⁶⁷Ni in the p3/2–f5/2–p1/2–g9/2 shell model with a surface delta force

⁶⁷Ni is modelled as eleven neutrons outside an inert ⁵⁶Ni core, in the finite basis of the orbits 1p3/2, 0f5/2, 1p1/2 and 0g9/2 at ε = 0, 0.8, 1.1 and 3.5 MeV. They interact only through the surface delta force −4πA δ(Ω₁₂), with all radial integrals set to 1 and A = 0.4 MeV. Bound the ground-state energy E, the lowest of 51,610 levels.

After allowing for any numerical error, bounds are rounded outwards (lower ones down, upper ones up). Gaps come from the printed numbers, and each set of other percentages is rounded to sum to 100%, counting any unlisted rest.

Some diagonal elements of the interaction V, in MeV:
f5/2–f5/2, J = 0, 2, 4: −1.20, −0.27, −0.11
f5/2–p1/2, J = 2, 3: −0.48, 0
f5/2–g9/2, J = 2…7: 0, −0.10, 0, −0.22, 0, −0.59
p1/2–p1/2, J = 0: −0.40
p1/2–g9/2, J = 4, 5: 0, −0.36
g9/2–g9/2, J = 0, 2, 4, 6, 8: −2.00, −0.48, −0.25, −0.15, −0.08
Between J = 0 pairs in p3/2, f5/2, p1/2, g9/2, V ≈ [−0.80, −0.98, −0.57, −1.26; −0.98, −1.20, −0.69, −1.55; −0.57, −0.69, −0.40, −0.89; −1.26, −1.55, −0.89, −2.00].

Average over all determinants of (p3/2)⁴ (f5/2)⁶ (p1/2)¹. Pair counts times means of the unrounded V are 6·(−0.267) for p3/2–p3/2, 24·(−0.200) for p3/2–f5/2, 4·(−0.200) for p3/2–p1/2, 15·(−0.240) for f5/2–f5/2 and 6·(−0.200) for f5/2–p1/2. With Σε = 5.9, this centroid, which E can't exceed, is about −6.10.

H is the sum over 55 pairs of V + (ε₁ + ε₂)/10, whose lowest eigenvalues are at least −4.039 (J = 0⁺), −1.607 (J = 2⁺), −0.613 (J = 4⁺) and −0.507 (J = 3⁻). So E ≥ 55·(−4.039) ≥ −222.15. By Sasaki's bound one pair state holds at most (11 − 1)/2 = 5 pairs, so filling the multiplets gives E ≥ 5·(−4.039) + 25·(−1.607) + 25·(−0.613) ≥ −75.70.

Minimizing ⟨H⟩ over two-body density matrices that obey necessary conditions gives a lower bound. Coupled to good angular momentum, the matrix has 65 entries. D, Q and G require ⟨O†O⟩ ≥ 0 for O = aa, a†a† and a†a, and T1 and T2 require ⟨O†O + OO†⟩ ≥ 0 for a†a†a† and a†a†a, in blocks labelled by the rank and parity of O. Where a row's optimum clearly violates a block not yet imposed, one is named.
conditions | blocks, largest size | E ≥ | gap | violated eigenvalue | time
D | 13, 6 | −222.10 | 12681% | G(1⁺): −5.3 | 30 ms
DQ | 26, 6 | −221.01 | 12617% | G(1⁺): −4.5 | 50 ms
DG | 29, 9 | −9.95 | 128% | Q(0⁺): −0.082 | 0.1 s
DQG | 42, 9 | −9.93 | 127% | T2(5/2⁻): −0.064 | 0.1 s
+T1 | 63, 16 | −9.80 | 119% | T2(3/2⁻): −0.030 | 0.3 s
+T2 | 88, 50 | −9.41 | 96% | – | 2 s
From above, Hartree–Fock (90 ms) gives −6.09 and diagonalization in the better parity sector (25,802 states, 2 s) gives −7.79. So −9.41 ≤ E ≤ −7.79 MeV, with the lower bound from the +T2 row, whose own certificate isn't printed. Gaps to that upper bound are shares of 1.69 MeV, the trial state's gain below the centroid.

In the trial state, the DQG certificate's squares make up its gap of 2.14 MeV (G 89%, D 10%, Q 1%). Of its 16 G blocks, these matter most. Listed, from unrounded values, are the lowest eigenvalue at the DQ optimum, the MeV lost if the block is dropped, its squares' value in the trial state, and the main transitions in its leading square.
block | eigenvalue | loss | value | transitions
(1⁺) | −4.50 | 3.0 | 0.32 | 86% g9/2→g9/2, 8% p3/2→p3/2
(3⁺) | −4.50 | 0.60 | 0.36 | 82% g9/2→g9/2, 8% p3/2→p3/2
(3⁻) | −4.50 | 0.29 | 0.13 | 62% g9/2→p3/2, 28% g9/2→f5/2, 6% p3/2→g9/2
(2⁻) | −4.50 | 0.23 | 0.08 | 89% g9/2→f5/2, 11% f5/2→g9/2
(5⁻) | −4.50 | 0.17 | 0.19 | 41% g9/2→f5/2, 34% g9/2→p1/2, 15% g9/2→p3/2
(4⁻) | −4.50 | 0.053 | 0.17 | 46% g9/2→p3/2, 31% g9/2→p1/2, 14% g9/2→f5/2
(2⁺) | −4.50 | 0.016 | 0.59 | 35% p1/2→p3/2, 19% p1/2→f5/2, 14% f5/2→p1/2

The orbits' occupations (uncertified), and the number of pairs in the fullest J = 0 state, with I the total spin:
optimum | p3/2 | f5/2 | p1/2 | g9/2 | pairs | ⟨I²⟩
DQ | 2.00 | 3.00 | 1.00 | 5.00 | 55.00 | −1424.3
DQG | 3.58 | 4.83 | 1.46 | 1.13 | 1.99 | 0.007
+T1 | 3.58 | 4.79 | 1.48 | 1.15 | 2.00 | 0.2
+T2 | 3.59 | 4.83 | 1.49 | 1.09 | 1.99 | 0.7
Hartree–Fock | 4.00 | 6.00 | 1.00 | 0 | 1.00 | 0.8
diagonalization | 3.77 | 5.45 | 0.98 | 0.80 | 1.48 | 0.8

With ⟨H⟩ ≤ −7.79 added, the last rung proves that the lowest state has, on average, 2.31 to 4.00 nucleons in p3/2, 3.17 to 5.94 in f5/2, 0.25 to 2.00 in p1/2 and 0.13 to 3.04 in g9/2. So f5/2 holds at least 0.06 fewer than the 6 of simple filling.